Closed-walk bounds for the Γ-matrix Kitaev model on the Pt₃O₄ net

Spins 3/2, each with five anticommuting Hermitian matrices Γ that square to 1, sit on the infinite Pt₃O₄ net (four- and three-coordinated sites). Its 3D cell has 14 sites (A1 to A6, B1 to B8), and B2(0,1,0) is B2 shifted by (0,1,0) cells. Each cell's 24 bonds are equivalent, with K = 1: A1–B1, A1–B2, A1–B3, A1–B4, A2–B2(0,1,0), A2–B3, A2–B6, A2–B8(0,1,0), A3–B1(0,−1,0), A3–B4, A3–B5, A3–B7, A4–B5, A4–B6, A4–B7(0,1,0), A4–B8, A5–B2, A5–B4(0,0,1), A5–B5(1,0,1), A5–B8(1,0,0), A6–B1, A6–B3(0,0,−1), A6–B6(1,0,−1), A6–B7(1,1,0).
A site uses a different Γ for each of its bonds in H = Σ K ΓᵢΓⱼ. Bound the ground-state energy per site, e, without assuming a flux sector.

Bounds are rounded outwards (lower ones down, upper ones up). Gaps come from the printed bounds.

Kitaev's mapping turns H into free Majorana fermions with conserved bond signs uᵢⱼ = −uⱼᵢ = ±1. For the best signs, e = −⟨|ε|⟩/2, averaged over the eigenvalues ε of Mᵢⱼ = iKuᵢⱼ. Row sums show |ε| ≤ 4. The moments μₙ = ⟨εⁿ⟩ count closed walks, and odd loops cancel against their reverses. Let w₁, w₂, w₃ be the mean product of iu around these loops, from −1 (π flux) to 1:
w₁: A1–B2–A2(0,−1,0)–B8–A4–B6–A2–B3, twelve octagons a cell
w₂: A1–B3–A2–B6–A4–B5–A3–B4, twelve octagons a cell
w₃: A1–B2–A2(0,−1,0)–B8–A4–B5–A3–B4, six octagons a cell
With ΣK² = 4 at A1 and 3 at B1,
  μ₂ = 24/7
  μ₄ = 144/7
  μ₆ = 144
  μ₈ = 7632/7 + (96/7)w₁ + (96/7)w₂ + (48/7)w₃
  μ₁₀ = 60624/7 + (2400/7)w₁ + (2400/7)w₂ + (1200/7)w₃
  μ₁₂ = 497520/7 + (39456/7)w₁ + (39456/7)w₂ + (19728/7)w₃ + 240v
where −1 ≤ v ≤ 1 averages the 140 further loops a cell that 12 steps can trace.

Per cell, M maps the amplitudes of eight B sites onto only six A sites, so 1/7 of the modes are zero in every sector. Leaving those out makes μ₀ = 6/7. Cauchy–Schwarz gives e ≥ −√(μ₀μ₂)/2 ≥ −0.8572. An even polynomial that touches t = |ε| from above at 3/2 and 5/2 uses more:
  17775 + 15244t² − 1328t⁴ + 64t⁶ − 30720t = (2t − 3)²(2t − 5)²(79 + 32t + 4t²) ≥ 0.
Averaging gives 30720⟨|ε|⟩ ≤ 49398 for any flux. So e ≥ −8233/10240 > −0.8041.

For a trial sector, take u = 1 along each bond as listed, but −1 on A1–B4, A4–B8, A5–B2 and A6–B1, repeated in every cell. Then w₁ = −1, w₂ = −1 and w₃ = 1, and this sector has μ₄ = 144/7 and μ₆ = 144. Hölder's inequality gives e ≤ −√(μ₂³/μ₄)/2 ≤ −0.6998, and polynomials under |ε| of degree 8, 12, 16 and 32 give −0.7746, −0.7871, −0.7908 and −0.7937. An uncertified band sum is −0.7941.

Any even polynomial above |ε| on [0, 4] bounds e from below once every loop is given its worst flux. A linear program picks one of each degree, and Sturm's theorem checks it. The last two columns describe the uncertified optimum, and like the gap they use the loop relations.
degree | loop types | e ≥ | with loop relations | relative gap to −0.7937 | touches at t | w₁, w₂, w₃
2 | 0 | −0.8572 | −0.8572 | 8.0% | 2.0 | –
4 | 0 | −0.8316 | −0.8316 | 4.8% | 1.8, 4.0 | –
6 | 0 | −0.8016 | −0.8016 | 1.0% | 1.3, 2.7 | –
8 | 3 | −0.8012 | −0.8003 | 0.83% | 1.2, 2.7, 4.0 | −1, −1, 1
10 | 3 | −0.7959 | −0.7959 | 0.28% | 1.0, 1.8, 2.8 | −1, −1, 1
12 | 10 | −0.7959 | −0.7957 | 0.25% | 0.9, 1.8, 2.8, 4.0 | −1, −1, 1
14 | 25 | −0.7959 | −0.7950 | 0.16% | 0.9, 1.6, 2.4, 2.8 | −0.99, −0.99, 1
16 | 83 | −0.7959 | −0.7949 | 0.15% | 0.9, 1.6, 2.3, 2.8 | −0.89, −0.89, 0.78
Loops of types 1 and 2 merge into one of type 3, whose sign is their product. That relation requires −w₁ − w₂ − w₃ ≤ 1. Without the relations, the optimum at degree 8 has w₁ = −1, w₂ = −1 and w₃ = −1, which makes the left side 3.

The best lower bound is the table's entry for degree 16 with loop relations, from a separate polynomial that isn't printed. So −0.7949 ≤ e ≤ −0.7937. At degree 16 with the loop relations, w₁ ≥ 0.48 would force e ≥ −0.7936, so over 26% of those octagons have π flux; and w₂ ≥ 0.3 would force e ≥ −0.7936, so over 35% of those octagons have π flux. The 0.0012 between the bounds is too wide for this energy argument to fix the sign of w₁, w₂ or w₃.